An organic radical with 7 nuclei, in a field

An electron spin 1/2 has H = 30 Sᶻ + Σ A S·I (model values, MHz) with 3 × ¹⁹F (I = 1/2, A = 6) and 4 × ¹⁹F (I = 1/2, A = 2). Bound the lowest energy E at M = Sᶻ + Σ Iᶻ = −2, 0 and 1.

Bounds are rounded outwards (lower ones down, upper ones up), and the pieces' minima and the coefficients in Hψ/ψ are rounded down. Gains and percentages come from the printed bounds.

A star of bonds has no sign problem, so by Perron–Frobenius each group's total spin K is maximal in the lowest state, K = (3/2, 2). Give each a piece A S·K + βSᶻ − μm, with m = Sᶻ + Kᶻ. These sum to H − μM if Σβ = 30 + μ, and then E ≥ μM + the sum of their minima. Their lower Breit–Rabi levels are −A/4 − μm − ½√(A²(K+½)² + 2Aβm + β²), or AK/2 ± β/2 − μm in the stretched states m = ±(K+½). With μ = 0, β = (22, 8) gives E ≥ −16.434 − 6.353 = −22.787 at every M.

Barta's bound is E ≥ min Hψ/ψ for any ψ > 0, with the off-diagonal elements made negative. View a group as 2K qubits with n up, and take ψ = Π zⁿ. To the diagonal energy, flip-flops add −Σ|A|z(2K − n)/2 with the electron up, and −Σ|A|n/(2z) with it down.

M = −2. The basis state Sᶻ = −1/2, Kᶻ = (1/2, −2) gives E ≤ −(30 + 6×1/2 − 2×2)/2 = −14.5. With μ = −3 the minima are:
  A = 6, β = 24, at m = 0: −1.5 − ½√(12² + 24²) ≥ −14.917
  A = 2, β = 3, at m = −5/2 (stretched): 2 − 1.5 − 7.5 ≥ −7.000
So E ≥ −14.917 − 7.000 + 6 = −15.917. With z = (2.8, 0.325), Hψ/ψ is at least:
  electron up, Σn = 1: −18 + 11.4n₁ + 1.325n₂, least at (0, 1): −16.675
  electron down, Σn = 2: −8.5 − 4.072n₁ − 4.077n₂, least at (0, 2): −16.654
So E ≥ −16.675 by Barta. Diagonalizing 5 states certifies [−15.90310, −15.90309], with ⟨Kᶻ⟩ ≈ (0.41, −1.96).

M = 0. The basis state Sᶻ = −1/2, Kᶻ = (3/2, −1) gives E ≤ −(30 + 6×3/2 − 2×1)/2 = −18.5. With μ = −1.1 the minima are:
  A = 6, β = 17, at m = 1: −1.5 + 1.1 − ½√(12² + 204 + 17²) ≥ −13.020
  A = 2, β = 11.9, at m = −3/2: −0.5 − 1.65 − ½√(5² − 71.4 + 11.9²) ≥ −7.029
So E ≥ −13.020 − 7.029 = −20.049. With z = (3.3, 3.3), Hψ/ψ is at least:
  electron up, Σn = 3: −34.4 + 12.9n₁ + 4.3n₂, least at (0, 3): −21.5
  electron down, Σn = 4: −8.5 − 3.91n₁ − 1.304n₂, least at (3, 1): −21.534
So E ≥ −21.534 by Barta. Diagonalizing 8 states certifies [−19.4611, −19.4610], with ⟨Kᶻ⟩ ≈ (1.43, −0.95).

M = 1. The basis state Sᶻ = −1/2, Kᶻ = (3/2, 0) gives E ≤ −(30 + 6×3/2)/2 = −19.5. With μ = −1 the minima are:
  A = 6, β = 17, at m = 1: −1.5 + 1 − ½√(12² + 204 + 17²) ≥ −13.120
  A = 2, β = 12, at m = −1/2: −0.5 − 0.5 − ½√(5² − 24 + 12²) ≥ −7.021
So E ≥ −13.120 − 7.021 − 1 = −21.141. With z = (3.8, 13), Hψ/ψ is at least:
  electron up, Σn = 4: −77.7 + 14.4n₁ + 14n₂, least at (0, 4): −21.7
  electron down, Σn = 5: −8.5 − 3.79n₁ − 1.077n₂, least at (3, 2): −22.024
So E ≥ −22.024 by Barta. Diagonalizing 7 states certifies [−20.45320, −20.45319], with ⟨Kᶻ⟩ ≈ (1.44, 0.04).

Each bound's distance from the upper end of E's enclosure, relative to that end's gain below the basis state. The last two bounds optimize a log ψ that is quadratic in the n's:
M | gain | pieces | Barta | quadratic, lower | quadratic, upper
−2 | 1.40309 | 0.99% | 55% | −15.90310 (<0.01%) | −15.90309 (<0.01%)
0 | 0.961 | 61% | 216% | −19.665 (21%) | −19.4594 (0.17%)
1 | 0.95319 | 72% | 165% | −20.556 (11%) | −20.45249 (0.073%)